The head of the 1 ← 0 band of ¹¹⁵In¹⁶O⁻

For the ¹Σ⁺ state of ¹¹⁵In¹⁶O⁻, let ρ = r/(1.933 Å) > 0 be the scaled bond length and z = 1 − 1/ρ. At rotational quantum number J, in cm⁻¹,

H_J = 0.3213(−d²/dρ² + J(J + 1)/ρ²) + V, V = 344900z² − 460000z³ − 287000z⁴ − 444000z⁵ + 12000000z⁶.

The constant B = 0.3213 belongs to the reduced mass 14.04 u. V was fitted to CCSD(T)/def2-TZVPPD energies from 1.72 to 2.27 Å (rms error 2 cm⁻¹ about its unrounded minimum) and made to keep a single well outside that range; the rounded numbers define H_J.

Its eigenvalues are E(v, J), v = 0, 1, …. The R branch has lines R(J) = E(1, J + 1) − E(0, J). Find a J at which they stop rising and turn back, and prove it. All claims are about this model, not about experiment.

Bounds, including derived ones, are rounded outwards (lower ones down, upper ones up). Widths come from the rounded bounds, not all of which are printed.

An uncertified grid solution has rotational constants B₀ = 0.320210 and B₁ = 0.318020. With m = J + 1 the lines are then near 658.41 + 0.63823m − 0.00219m², highest at J ≈ 144.7. The centrifugal term −4Dm³, with D = 0.3213²/344900 = 2.99×10⁻⁷, moves this to 130.54, and the grid's own lines peak at J = 127. A proof needs opposite signs for

R(127) − R(126) = E(1, 128) − E(1, 127) − E(0, 127) + E(0, 126),
R(128) − R(127) = E(1, 129) − E(1, 128) − E(0, 128) + E(0, 127).

Upper bounds alone decide neither. Sharp lower bounds up to v = 1 need a rough one on v = 2. Sturm's theorem gives V ≥ 243000(z + 0.004)² − 14 on z < 1. This Kratzer potential has the exact levels 243000·1.004²·(1 − g/n²) − 14, with g = 243000/0.3213 = 756302.521 and n = v + ½ + √(g + (J + ½)²). Hence E(2, 126) ≥ 6420.3 (n = 881.308723), E(2, 127) ≥ 6498.5 (n = 881.453225), E(2, 128) ≥ 6577.2 (n = 881.598840) and E(2, 129) ≥ 6656.5 (n = 881.745569).

At J = 128, the 2 functions ρ^(1003.8 + k) exp(−984ρ), k = 0, 1, have Ritz values θ = 5536.99, 6158.96, rounded up. The residuals (H − θᵢ)φᵢ of the Ritz vectors have the Gram matrix

G ≈ [156.1, −56.53; −56.53, 599.0].

The distances to 6577.2 are d = 1040, 418.2. Lehmann's lower bounds are the eigenvalues of the matrix form of Temple's formula,

θᵢδᵢⱼ − Gᵢⱼ/√(dᵢdⱼ) ≈ [5536.84, 0.09; 0.09, 6157.52],

namely E(0, 128) ≥ 5536.83 and E(1, 128) ≥ 6157.51.

The table's first two rows take their upper bounds from ρ^1003.8 to ρ^1004.8, times exp(−984ρ), and each later row adds one power at either end. Widths of enclosures are relative to 2B = 0.6426, the spacing of lines near the band's origin. Bounds that are not printed are kept to 7 decimals. Lehmann's times leave out optimizing the Kratzer potential and the exponents.

lower bounds | width of E(0, 128) | width of E(1, 128) | R(127) − R(126) | R(128) − R(127) | time
Kratzer | 6990% | 19200% | [−169, 169] | [−168, 169] | 200 ms
Lehmann, 2 functions | 25% | 226% | [−1.7, 1.7] | [−1.7, 1.7] | 20 ms
Lehmann, 4 functions | 0.20% | 217% | [−1.4, 1.5] | [−1.4, 1.4] | 20 ms
Lehmann, 6 functions | 0.017% | 0.27% | [0.0016, 0.0055] | [−0.0041, −0.0003] | 20 ms
Lehmann, 8 functions | 3.1×10⁻⁵% | 0.0068% | [0.003513, 0.003593] | [−0.002245, −0.002146] | 30 ms
Lehmann, 10 functions | 1.6×10⁻⁵% | 0.00020% | [0.0035551, 0.0035578] | [−0.0021930, −0.0021902] | 40 ms

Both signs are first decided with 6 functions. The last row gives

J | E(0, J) | E(1, J + 1) | R(J)
126 | [5378.6223727, 5378.6223728] | [6079.7758327, 6079.7758339] | [701.1534599, 701.1534612]
127 | [5457.4738823, 5457.4738824] | [6158.6308987, 6158.6309000] | [701.1570163, 701.1570177]
128 | [5536.9063353, 5536.9063354] | [6238.0611601, 6238.0611614] | [701.1548247, 701.1548261]

So the R branch of ¹¹⁵In¹⁶O⁻ turns back at J = 127, about 42.7 cm⁻¹ above the band's origin. The rigid estimate 144.7 is 18 lines too late, and the corrected one, 130.54, is 4 lines too late.

Gaps and ratios use the printed bounds unless stated. Intermediate decimals and uncertified values are each rounded from full precision.